Certified bond orders and charges of a C₁₂H₁₂ hydrocarbon with one pentagon in the Hubbard model

The molecule is C₁₂H₁₂, with the SMILES C=CC(C=C)=CC1=CC=CC1=C. Its 12 carbons, numbered in that order, have one π orbital each, and the 12 bonds are 1–2–3–4–5, 6–7–…–12, 3–6 and 7–11. The Hamiltonian is H = −t Σ hᵢⱼ + U Σ nᵢ↑nᵢ↓, where hᵢⱼ = Σσ (c†ᵢσ cⱼσ + h.c.) hops along a bond. Here t = 1 and U = 2, so energies are in units of t.

Consider the lowest state of this finite lattice model with 12 π electrons and total spin S = Sᶻ = 0, or the equal mixture if there are several. We bound its expectation values of 12 local operators X, such as h₁₂, n₁₀, n₁₂↑n₁₂↓ and S₁·S₂. A bond's order is ⟨hᵢⱼ⟩/2.

Bounds are rounded outwards (lower ones down, upper ones up, after a tiny safety margin that can shift even round values). Ratios and percentages come from the printed numbers.

The Hückel levels are −2.282, −1.896, −1 (three times), −0.287, 0.188, 0.666, 1, 1.643, 1.810 and 2.159, so 12 free electrons close a shell below a gap of 0.475. Atom by atom, the frontier orbitals are (0.39, 0.11, −0.36, 0.11, 0.39, −0.33, 0.27, 0.36, −0.16, −0.41, 0.04, 0.16) at −0.287 and (0.29, −0.05, −0.28, −0.05, 0.29, 0.16, 0.25, −0.32, −0.18, 0.36, 0.12, −0.62) at 0.188. A Lanczos vector of spin 0 over 853,776 determinants shows that the lowest singlet has ⟨H⟩ ≤ −9.8782, against −8.9919 for the best determinant found, a correlation energy of 0.8863. So that singlet's ⟨X⟩ lies between the least and greatest values over all moments that obey its ceiling on ⟨H⟩, make ⟨A†B⟩ a positive semidefinite matrix, and have ⟨A†Z⟩ = 0 for Z = Σnᵢ − 12 and the total Sᶻ and S⁺. They are also invariant under spin rotations and the symmetry (1↔5, 2↔4). A and B run over 1, cᵢσ, nᵢ, nᵢ↑nᵢ↓, cᵢ↑cᵢ↓ and the spins Sᵢ and the families below, together with adjoints, spin-rotated images and i ↔ j.

level | added | moments | ⟨H⟩ ≥ | room under the ceiling | room/correlation energy | seconds for all X
1 | nᵢ↓cᵢ↑ on the 12 atoms | 496 | −10.5057 | 0.6275 | 71% | 4.6
2 | Sᶻᵢcⱼ↑ + S⁻ᵢcⱼ↓ on the 12 bonds | 1010 | −10.1502 | 0.2720 | 31% | 20
3 | nᵢcⱼ↑ on the 12 bonds | 1812 | −10.1243 | 0.2461 | 28% | 86
4 | stationarity conditions, ⟨[H, A†B]⟩ = 0, true of any eigenstate, for A and B of the form cᵢ↑ or nᵢ↓cᵢ↑ | 1945 | −10.1202 | 0.2420 | 27% | 110

Each end of each interval on ⟨X⟩ has its own verified certificate.

X | free electrons | level 1 | level 2 | level 3 | level 4 | symmetry-averaged trial state
h₁₂ | 1.768 | [0.79, 1.95] | [1.10, 1.86] | [1.124, 1.850] | [1.265, 1.803] | 1.614
h₂₃ | 0.884 | [0.23, 1.36] | [0.45, 1.24] | [0.470, 1.224] | [0.603, 1.129] | 0.833
h₃₆ | 1.375 | [−0.01, 1.85] | [0.48, 1.70] | [0.536, 1.681] | [0.668, 1.547] | 1.296
h₆₇ | 1.046 | [−0.02, 1.84] | [0.38, 1.65] | [0.422, 1.621] | [0.570, 1.478] | 0.995
h₇,₁₁ | 0.778 | [−0.20, 1.59] | [0.08, 1.33] | [0.113, 1.298] | [0.351, 1.117] | 0.665
h₁₂ − h₇,₁₁ | 0.990 | [−0.32, 1.86] | [0.10, 1.58] | [0.134, 1.532] | [0.398, 1.309] | 0.949
n₁₀ | 1.081 | [0.46, 1.58] | [0.67, 1.42] | [0.692, 1.386] | [0.848, 1.214] | 1.048
n₁₂ | 0.683 | [0.35, 1.55] | [0.51, 1.30] | [0.542, 1.275] | [0.723, 1.137] | 0.887
n₇↑n₇↓ | 0.277 | [−0.01, 0.59] | [0.03, 0.45] | [0.037, 0.425] | [0.080, 0.334] | 0.205
n₁₂↑n₁₂↓ | 0.117 | [−0.01, 0.57] | [0.00, 0.35] | [0.001, 0.330] | [0.043, 0.264] | 0.100
S₁·S₂ | −0.293 | [−0.69, 0.69] | [−0.57, −0.23] | [−0.565, −0.255] | [−0.491, −0.275] | −0.434
S₇·S₁₁ | −0.057 | [−0.66, 0.66] | [−0.38, 0.12] | [−0.356, 0.110] | [−0.339, 0.097] | −0.052

Level 2 proves that bond 1–2 has a higher order than 7–11. No level proves that the interaction lowers ⟨n₁₂↑n₁₂↓⟩, that the interaction lowers ⟨S₁·S₂⟩, that atom 10 has a negative π charge or that atom 12 has a positive π charge, as in the trial state. Subtracting level 4's intervals of h₁₂ and h₇,₁₁ would give [0.148, 1.452], 1.43 times as wide as bounding the difference itself. Stationarity narrows the intervals by 6% for S₇·S₁₁ up to 47% for n₁₀.

A worse trial state raises the ceiling. At level 3 the interval for h₇,₁₁ then grows like this:

ceiling raised by | room | interval | width/√room
0 | 0.2461 | [0.113, 1.298] | 2.4
0.2 | 0.4461 | [−0.090, 1.480] | 2.4
0.7 | 0.9461 | [−0.451, 1.743] | 2.3
4 | 4.2461 | [−1.702, 2.001] | 1.8

From the first row to the third, the width goes as the room to the power 0.46, near the ½ expected if the least energy at fixed ⟨X⟩ is quadratic in ⟨X⟩.